Quantum Max Cut on a graph with 5 vertices and 5 edges, with weights

On 5 qubits, hᵢⱼ = (1 − SWAPᵢⱼ)/2 projects on a singlet. Bound the top eigenvalue λ of Σ w hᵢⱼ over the 5 edges:
w = 3 on 4–5
w = 2 on 1–2, 2–3, 2–4
w = 1 on 2–5

Bounds are rounded outwards (lower ones down, upper ones up). Percentages come from the printed bounds, and the share of λ that the matching achieves is rounded down.

Any state's score bounds λ from below. A maximum cut, {1,3,4} | {2,5}, misses 2–5, and scores 9/2 as a product state. Singlets on the matching 1–2, 4–5 leave 1/4 on the other edges, and score 5 + 5/4 = 6.25.

From above, a star of d edges has Σh ≤ (d+1)/2, so the positive parts of 2⟨h⟩ − 1 form a fractional matching. Its dual, yᵢ + yⱼ ≥ w with y = 3 on {4} and 2 on {2} (0 elsewhere), gives λ ≤ (10 + 5)/2 = 7.5.

Squares of Hermitian operators are nonnegative, and expand by h² = h and {hᵢⱼ, hᵢₖ} = (hᵢⱼ + hᵢₖ − hⱼₖ)/2.
  (3 − 2(h₁₂ + h₂₃))² = 9 − 6(h₁₂ + h₂₃) − 2h₁₃, weight 31
  (8 − 5(h₁₂ + h₂₃) − h₂₄)² = 64 − 40(h₁₂ + h₂₃) − 10h₂₄ − 12.5h₁₃ − 2.5(h₁₄ + h₃₄), weight 10
  (10 − 3h₂₄ − 9h₄₅)² = 100 − 37.5h₂₄ − 85.5h₄₅ − 13.5h₂₅, weight 8
  (3 − 2(h₂₄ + h₂₅ + h₄₅))² = 9 − 6(h₂₄ + h₂₅ + h₄₅), weight 31
The weighted sum is ≥ 0, with constant 31×9 + 10×64 + 8×100 + 31×9 = 1998. Dropping non-edges, each coefficient of −h should reach 293w:
  1–2, 2–3: 31×6 + 10×40 = 586
  2–4: 10×10 + 8×37.5 + 31×6 = 586
  2–5: 8×13.5 + 31×6 = 294
  4–5: 8×85.5 + 31×6 = 870, short by 9
Since h ≤ 1, λ ≤ (1998 + 9)/293 < 6.8499.

Diagonalization certifies 6.79689 ≤ λ ≤ 6.79690. Measured from the lower end, the stars are 10% off and these squares 0.78%. At level k of a hierarchy, a semidefinite program finds the best sum of squares of degree-k polynomials in Paulis or swaps:
  Pauli level 1 (7 moments): λ ≤ 8.5001, 25% off
  swap level 1 (16 moments): λ ≤ 6.7989, 0.030% off
  Pauli level 2 (16 moments): λ ≤ 6.79690, <0.001% off
  swap level 2 (16 moments): λ ≤ 6.79690, <0.001% off

Total spin 5/2 scores 0. For each lower total spin S, the top eigenvalue, and its bound from swap level 1 with ⟨hS²⟩ = S(S+1)⟨h⟩ imposed:
  S = 3/2, irrep [4,1], dimension 5 − 1 = 4: x/2 ≈ 4.575, where x³ − 18x² + 93x − 110 = 0; bound 4.575
  S = 1/2, irrep [3,2], dimension 10 − 5 = 5: x/2 ≈ 6.797, where x³ − 24x² + 165x − 320 = 0; bound 6.797
Only S = 1/2 has a bound reaching λ.

By the printed squares alone, the matching achieves 6.25/6.8499 ≥ 91.2% of λ.